Weighted clusters for the spin-1/2 XY model on the trellis lattice, J = (−1, −1, −1), Δ = 0

Spins 1/2 sit on the infinite trellis lattice (3³.4²). Its 2D cell has two sites (A1, A2), and A1(1,0) is A1 shifted by (1,0) cells. Each cell's five bonds form three symmetry classes:
class 1, J₁ = −1: A1–A1(1,0), A2–A2(1,0) (making chains)
class 2, J₂ = −1: A1–A2, A1–A2(1,0) (making chains)
class 3, J₃ = −1: A1–A2(0,1) (making dimers)
H = Σ J (SˣᵢSˣⱼ + SʸᵢSʸⱼ + Δ SᶻᵢSᶻⱼ) counts each bond once, with Δ = 0 and ħ = 1. Bound the ground-state energy per site, e.

Bounds are rounded outwards (lower ones down, upper ones up), and a tiny safety margin can shift even round values. Unless stated otherwise, gaps and percentages come from the printed numbers.

Let t₁, t₂, t₃ be the means of ⟨SˣSˣ + SʸSʸ⟩ over each class and z₁, z₂, z₃ those of ⟨SᶻSᶻ⟩ over each class. Then e = −t₁ − t₂ − 0.5 t₃. One bond splits by its total Sᶻ, with levels −0.5, 0.5, 0. Term by term, e ≥ −(5/2) × 0.5 = −1.2500.

Any state bounds e from above. These repeat a unit along the given cell vectors, perhaps with commuting or disjoint gates on top, so that interval arithmetic can evaluate them on the infinite lattice.
optimized unit | repeated by | e ≤
two unentangled spins | (1,0) (0,1) | −0.625 + 10⁻⁶
two spins with 5 commuting gates exp(−iθSᶻSᶻ), one a bond, in local axes | (1,0) (0,1) | −0.6693
one 16-site cluster | (4,0) (1,−2) | −0.6617
one 16-site cluster joined by three 4-site gates | (4,0) (2,−2) | −0.6720

For Anderson's cluster bound, spread one cell's total couplings, −2 for t₁, −2 for t₂, −1 for t₃, 0 for z₁, 0 for z₂ and 0 for z₃, over the matching terms in a cluster, to make an operator W. Averaged over its symmetry copies, ⟨W⟩ = 2e in the ground state, so e ≥ λ/2 for its lowest eigenvalue λ. The weights can be tuned, and other terms added with weights that cancel over equivalent places, since neither changes that average. These are six of 50 clusters tried with tuned weights, each the best trade-off of bound and simplicity in its size range, except V, picked as a weaker contrast:
I, A1 with its five neighbours: A1, A2(0,1), A2, A2(1,0), A1(1,0), A1(−1,0)
II, a class-2 bond with its six neighbours: A1, A2, A1(−1,0), A2(1,0), A1(1,0), A2(−1,0), A1(0,−1), A2(0,1)
III, A1 with its five neighbours and four further sites: A1, A2(0,1), A2, A2(1,0), A1(1,0), A1(−1,0), A2(−1,0), A2(2,0), A1(0,−1), A1(1,−1)
IV, a class-2 bond with its six neighbours and four further sites: A1, A2, A1(−1,0), A2(1,0), A1(1,0), A2(−1,0), A1(0,−1), A2(0,1), A1(1,−1), A2(−1,1), A1(−2,0), A2(2,0)
V, a class-3 bond with four of its eight neighbours and six further sites: A1, A2(0,1), A2, A1(0,1), A2(1,0), A1(−1,1), A1(0,−1), A1(1,−1), A2(0,2), A2(−1,2), A2(1,−1), A1(−1,2)
VI, a square with its ten neighbours: A1, A1(1,0), A2(1,1), A2(0,1), A1(0,1), A2(1,0), A2, A1(1,1), A1(−1,1), A2(2,0), A1(−1,0), A1(2,0), A2(−1,1), A2(2,1)

The table has certified lower bounds on e, with the number of free weights in brackets. The gap is from a row's best bound to the best trial state's energy, relative to that energy's magnitude, 0.6720.
cluster | sites | bonds by class | equal weights | tuned weights | added pair terms | added four-site terms | gap | seconds
I | 6 | 3+4+1 | −0.7744 | −0.7501 (4) | none free | −0.7501 (6) | 12% | 0.3
II | 8 | 4+5+2 | −0.7433 | −0.7253 (6) | −0.7252 (12) | −0.7252 (80) | 7.9% | 0.8
III | 10 | 6+6+3 | −0.7371 | −0.7114 (12) | −0.7103 (26) | not run | 5.7% | 2
IV | 12 | 8+7+4 | −0.7342 | −0.7044 (14) | −0.7026 (42) | not run | 4.6% | 11
V | 12 | 4+8+5 | −0.7801 | −0.7781 (6) | −0.7666 (14) | not run | 14% | 2
VI | 14 | 10+12+4 | −0.7192 | −0.6993 (10) | −0.6984 (24) | not run | 3.9% | 10
On VI, tuned weights close 42% of the gap from −0.7192 and added pair terms 1.9%. The 10 sites of III beat the 12 of V by 0.0563.

Number the sites of VI from 1 to 14. Each row's terms share its weight evenly.
for | terms | equal weight | mean in a ground state of that W | tuned weight
t₁ | 1–2, 3–4 | −0.4 | 0.265 | −1.59
t₁ | 1–11, 2–12, 3–14, 4–13 | −0.8 | 0.280 | −0.86
t₁ | 5–8, 5–9, 6–7, 6–10 | −0.8 | 0.303 | 0.45
t₂ | 1–6, 2–6, 3–5, 4–5 | −2/3 | 0.272 | −0.78
t₂ | 1–7, 2–10, 3–8, 4–9 | −2/3 | 0.288 | −1.34
t₂ | 7–11, 8–14, 9–13, 10–12 | −2/3 | 0.294 | 0.12
t₃ | 1–4, 2–3 | −0.5 | 0.273 | −1.14
t₃ | 11–13, 12–14 | −0.5 | 0.320 | 0.14
z₁ | 1–2, 3–4 | 0 | −0.034 | −0.68
z₁ | 1–11, 2–12, 3–14, 4–13 | 0 | −0.044 | 0.16
z₁ | 5–8, 5–9, 6–7, 6–10 | 0 | −0.065 | 0.52
z₂ | 1–6, 2–6, 3–5, 4–5 | 0 | −0.034 | 0.17
z₂ | 1–7, 2–10, 3–8, 4–9 | 0 | −0.043 | −0.27
z₂ | 7–11, 8–14, 9–13, 10–12 | 0 | −0.059 | 0.1
z₃ | 1–4, 2–3 | 0 | −0.043 | −0.18
z₃ | 11–13, 12–14 | 0 | −0.084 | 0.18
Equal weights let t₁ be 0.265 on 1–2 but 0.303 on the equivalent 5–8. Tuning gives these two terms the weights −0.80 and 0.11, and both means become 0.280 in a mixture of the tuned W's lowest states. For total Sᶻ = 0, 1, 2, 3, 4, W's lowest levels are −1.3986, −1.3873, −1.3486, −1.2749, −1.1514, and no other sector goes below the least of them. With these rounded weights, interval Cholesky factorization proves W ≥ −1.3986, so e ≥ −0.6993.

That optimum still tells apart operators that the lattice makes equivalent. Added terms equalize the sets (a) and (b) in turn, each the best of up to four tried, using four of the 14 further free weights.
set | added terms | mean just before its turn | weight
(a) | SˣSˣ + SʸSʸ on 1–5, 2–5, 3–6, 4–6 | 0.240 | −0.16
(a) | SˣSˣ + SʸSʸ on 1–9, 2–8, 3–10, 4–7 | 0.245 | −0.09
(a) | SˣSˣ + SʸSʸ on 7–13, 8–12, 9–11, 10–14 | 0.251 | 0.25
(b) | Sᶻ₁Sᶻ₅, Sᶻ₄Sᶻ₆, Sᶻ₂Sᶻ₅, Sᶻ₃Sᶻ₆ | −0.007 | −0.09
(b) | Sᶻ₂Sᶻ₈, Sᶻ₃Sᶻ₁₀, Sᶻ₄Sᶻ₇, Sᶻ₁Sᶻ₉ | −0.008 | −0.09
(b) | Sᶻ₈Sᶻ₁₂, Sᶻ₁₀Sᶻ₁₄, Sᶻ₉Sᶻ₁₁, Sᶻ₇Sᶻ₁₃ | −0.004 | 0.18
The 16 earlier weights are now −1.35, −1.1, 0.45, −0.75, −1.4, 0.15, −1.07, 0.07, −0.37, −0.17, 0.54, 0.31, −0.4, 0.09, −0.12, 0.12. With this rounding, W ≥ −1.3977, so e ≥ −0.6989, a gain of 0.0004. With unrounded weights, the two steps bring 40% and 60% of the gain. The table's −0.6984 comes from a separate certificate, with all 24 free weights tuned to seven decimals.

The best lower bound is the table's entry for VI with added pair terms, whose certificate isn't printed. So −0.6984 ≤ e ≤ −0.6720, which is 0.0470 to 0.0734 below the unentangled state's −0.625. Quantum Monte Carlo on 960 sites at temperature 1/40 gives an uncertified −0.6778 ± 0.0002, 78% of the way from the lower bound to the upper.
uncertified mean | optimum of cluster VI | best trial state | difference × coefficient in e
t₁ | 0.2800 | 0.2652 | 0.0148
t₂ | 0.2841 | 0.2774 | 0.0067
t₃ | 0.2685 | 0.2589 | 0.0048
z₁ | −0.0386 | −0.0288 | 0.0000
z₂ | −0.0392 | −0.0353 | 0.0000
z₃ | −0.0356 | −0.0297 | 0.0000
The last column adds up to 0.0263, which differs from cluster VI's gap of 0.0264 owing to rounding.

Retuning cluster IV, without added terms, at other values of Δ gives these bounds, beside some of its uncertified means:
Δ | e ≥ | z₁ | z₂ | z₃
−0.6 | −0.7714 | −0.05 | −0.05 | −0.05
−0.4 | −0.7473 | −0.05 | −0.05 | −0.05
−0.2 | −0.7250 | −0.04 | −0.04 | −0.04
0.2 | −0.6854 | −0.04 | −0.04 | −0.03
0.4 | −0.6679 | −0.03 | −0.04 | −0.03
0.8 | −0.6375 | −0.03 | −0.03 | −0.02
Used as a trial state at another Δ, the original ground state has energy e + (−z₁ − z₂ − 0.5 z₃)(Δ), which can't be below that row's bound. Since e ≤ −0.6720, Δ = 0.8 gives z₁ + z₂ + 0.5 z₃ ≤ (−0.6375 + 0.6720)/(−0.8) ≤ −0.043 and Δ = −0.6 gives z₁ + z₂ + 0.5 z₃ ≥ (−0.7714 + 0.6720)/0.6 ≥ −0.166.